Ground-state positivity for the XXZ model on an open chain of three sites

Each site has a spin ½ with Pauli matrices X, Y, Z, and a string is a product of these. Without a trial state, bound ⟨O⟩ from below in every ground state, for
  (a) H = −X₁X₂ − Y₁Y₂ − X₂X₃ − Y₂Y₃ + 3Z₁Z₂ + 3Z₂Z₃
    O = −Z₂Z₃
  (b) H = −X₁X₂ − Y₁Y₂ − 2X₂X₃ − 2Y₂Y₃ + Z₁Z₂ + Z₂Z₃
    O = −Z₂Z₃

Lower bounds are rounded down. Percentages come from the rounded numbers as printed.

(a) No operator A can lower a ground state's energy E₀, so ⟨A†[H, A]⟩ = ⟨A†(H − E₀)A⟩ ≥ 0. Write Re for the Hermitian part. A commutator with H has mean 0 in any eigenstate. Take
  A₁ = 4Y₂ − 6iX₂Z₃ − 2iX₁Z₂ − 4iZ₂X₃ − 10Y₃ + 9iZ₁X₂
    [H, A₁] = −8iX₁Z₂ − 6Y₂ + 12X₁Y₂X₃ − 4X₁X₂Y₃ − 6Y₁ + 12Y₁Z₂Z₃ − 24iZ₁X₂ − 8Y₁X₂X₃ + 52iZ₂X₃ + 36Y₃ − 4iX₂Z₃ − 18Z₁Z₂Y₃ − 18Z₁Y₂Z₃
    Re(A₁†[H, A₁]) = −768 + 162X₁X₂ + 24X₁X₃ + 56Y₁Y₂ + 150Z₁Z₂ + 84Y₁Y₃ − 32X₂X₃ + 78Y₂Y₃ − 806Z₂Z₃ + 84Z₁Z₃
  A₂ = Z₁Z₂ − 2iY₁Z₂X₃ − 2Y₁Y₃
    [H, A₂] = 4Y₁Y₂ + 2iZ₁Y₂X₃ + 2iZ₁X₂Y₃ − 4X₂X₃ + 4iY₁X₂Z₃ − 12X₁X₃ + 12iX₁Z₂Y₃ + 12Y₁Y₃ + 12iY₁Z₂X₃
    Re(A₂†[H, A₂]) = −48 − 4X₁X₂ + 18X₂X₃ − 18Y₂Y₃ + 8Y₁Y₂ − 48Z₁Z₂ − 12Y₁Y₃ − 48Z₂Z₃ + 12X₁X₃ − 48Z₁Z₃
  i[H, X₁Y₂Z₃]/2 = Z₂Z₃ − Z₁Z₃ + X₁X₃ + 3X₁X₂, whose mean is 0
  i[H, Y₁X₂Z₃]/2 = Z₁Z₃ − Z₂Z₃ − Y₁Y₃ − 3Y₁Y₂, whose mean is 0
Let W = Re(A₁†[H, A₁]) + 3Re(A₂†[H, A₂]) − 50(i[H, X₁Y₂Z₃]/2) + 26(i[H, Y₁X₂Z₃]/2), and compare it with O term by term:
operator | coefficient in W | in 1026·O
Z₂Z₃ | −806 + 3·(−48) − 50 + 26·(−1) = −1026 | −1026
X₁X₂ | 162 + 3·(−4) − 50·3 = 0 | 0
X₁X₃ | 24 + 3·12 − 50 = 10 | 0
Y₁Y₂ | 56 + 3·8 + 26·(−3) = 2 | 0
Z₁Z₂ | 150 + 3·(−48) = 6 | 0
Y₁Y₃ | 84 + 3·(−12) + 26·(−1) = 22 | 0
X₂X₃ | −32 + 3·18 = 22 | 0
Y₂Y₃ | 78 + 3·(−18) = 24 | 0
Z₁Z₃ | 84 + 3·(−48) − 50·(−1) + 26 = 16 | 0
1 | −768 + 3·(−48) = −912 | 0
So 1026·O = W + 912 − 10X₁X₃ − 2Y₁Y₂ − 6Z₁Z₂ − 22Y₁Y₃ − 22X₂X₃ − 24Y₂Y₃ − 16Z₁Z₃. As ⟨W⟩ ≥ 0 and no string's mean exceeds 1 in size, ⟨O⟩ ≥ (912 − 10 − 2 − 6 − 22 − 22 − 24 − 16)/1026 = 15/19 ≥ 0.7894.

Numerically (uncertified) the least mean is 0.864, of which the bound proves 91%.

(b) Squares have nonnegative means in any state. Take
  A₁ = 5X₂Z₃ − X₁Z₂ − 2iY₁ + 4Z₂X₃ − 10iY₃
    [H, A₁] = 24iY₂ − 4Z₁X₂ + 4iX₁Y₂X₃ + 4iX₁X₂Y₃ + 10iY₁Z₂Z₃ + 28iY₃ − 40X₂Z₃ − 20Z₂X₃ + 10iZ₁Y₂Z₃ − 2iY₁ − 4X₁Z₂ − 8iY₁X₂X₃
    Re(A₁†[H, A₁]) = −552 − 40X₁X₂ − 452Z₂Z₃ − 10Z₁Z₃ + 24X₁X₃ + 38Y₁Y₂ + 44Y₁Y₃ + 648X₂X₃ − 496Y₂Y₃ − 60Z₁Z₂
  A₂ = 7X₃ − 3iZ₂Y₃ + 2X₂ − 6iY₂Z₃
    [H, A₂] = 6X₁Y₂Y₃ − 12X₁Z₂Z₃ − 6Y₁X₂Y₃ + 4iY₁Z₂ − 24X₂ + 32iY₂Z₃ − 30X₃ + 22iZ₂Y₃ + 4iZ₁Y₂ − 12Z₁X₂Z₃
    Re(A₂†[H, A₂]) = −516 + 90X₁X₂ + 72X₁X₃ + 26Y₁Y₂ − 24Y₁Y₃ − 456X₂X₃ + 520Y₂Y₃ − 452Z₂Z₃ − 80Z₁Z₂ − 48Z₁Z₃
  A₃ = 4Z₂Z₃ + 3Y₂Y₃ + 2Z₁Z₃
    A₃² = 29 − 24X₂X₃ + 16Z₁Z₂
  i[H, X₁Y₂Z₃]/2 = Z₂Z₃ − Z₁Z₃ + 2X₁X₃ + X₁X₂, whose mean is 0
  i[H, Y₁X₂Z₃]/2 = Z₁Z₃ − Z₂Z₃ − 2Y₁Y₃ − Y₁Y₂, whose mean is 0
Let W = Re(A₁†[H, A₁]) + Re(A₂†[H, A₂]) + 8A₃² − 48(i[H, X₁Y₂Z₃]/2) + 10(i[H, Y₁X₂Z₃]/2):
operator | in W | in 962·O
Z₂Z₃ | −452 − 452 − 48 + 10·(−1) = −962 | −962
X₁X₂ | −40 + 90 − 48 = 2 | 0
Z₁Z₃ | −10 − 48 − 48·(−1) + 10 = 0 | 0
X₁X₃ | 24 + 72 − 48·2 = 0 | 0
Y₁Y₂ | 38 + 26 + 10·(−1) = 54 | 0
Y₁Y₃ | 44 − 24 + 10·(−2) = 0 | 0
X₂X₃ | 648 − 456 + 8·(−24) = 0 | 0
Y₂Y₃ | −496 + 520 = 24 | 0
Z₁Z₂ | −60 − 80 + 8·16 = −12 | 0
1 | −552 − 516 + 8·29 = −836 | 0
So 962·O = W + 836 − 2X₁X₂ − 54Y₁Y₂ − 24Y₂Y₃ + 12Z₁Z₂. Thus ⟨O⟩ ≥ (836 − 2 − 54 − 24 − 12)/962 = 372/481 ≥ 0.7733.

Numerically the least mean is 0.844, of which the bound proves 92%.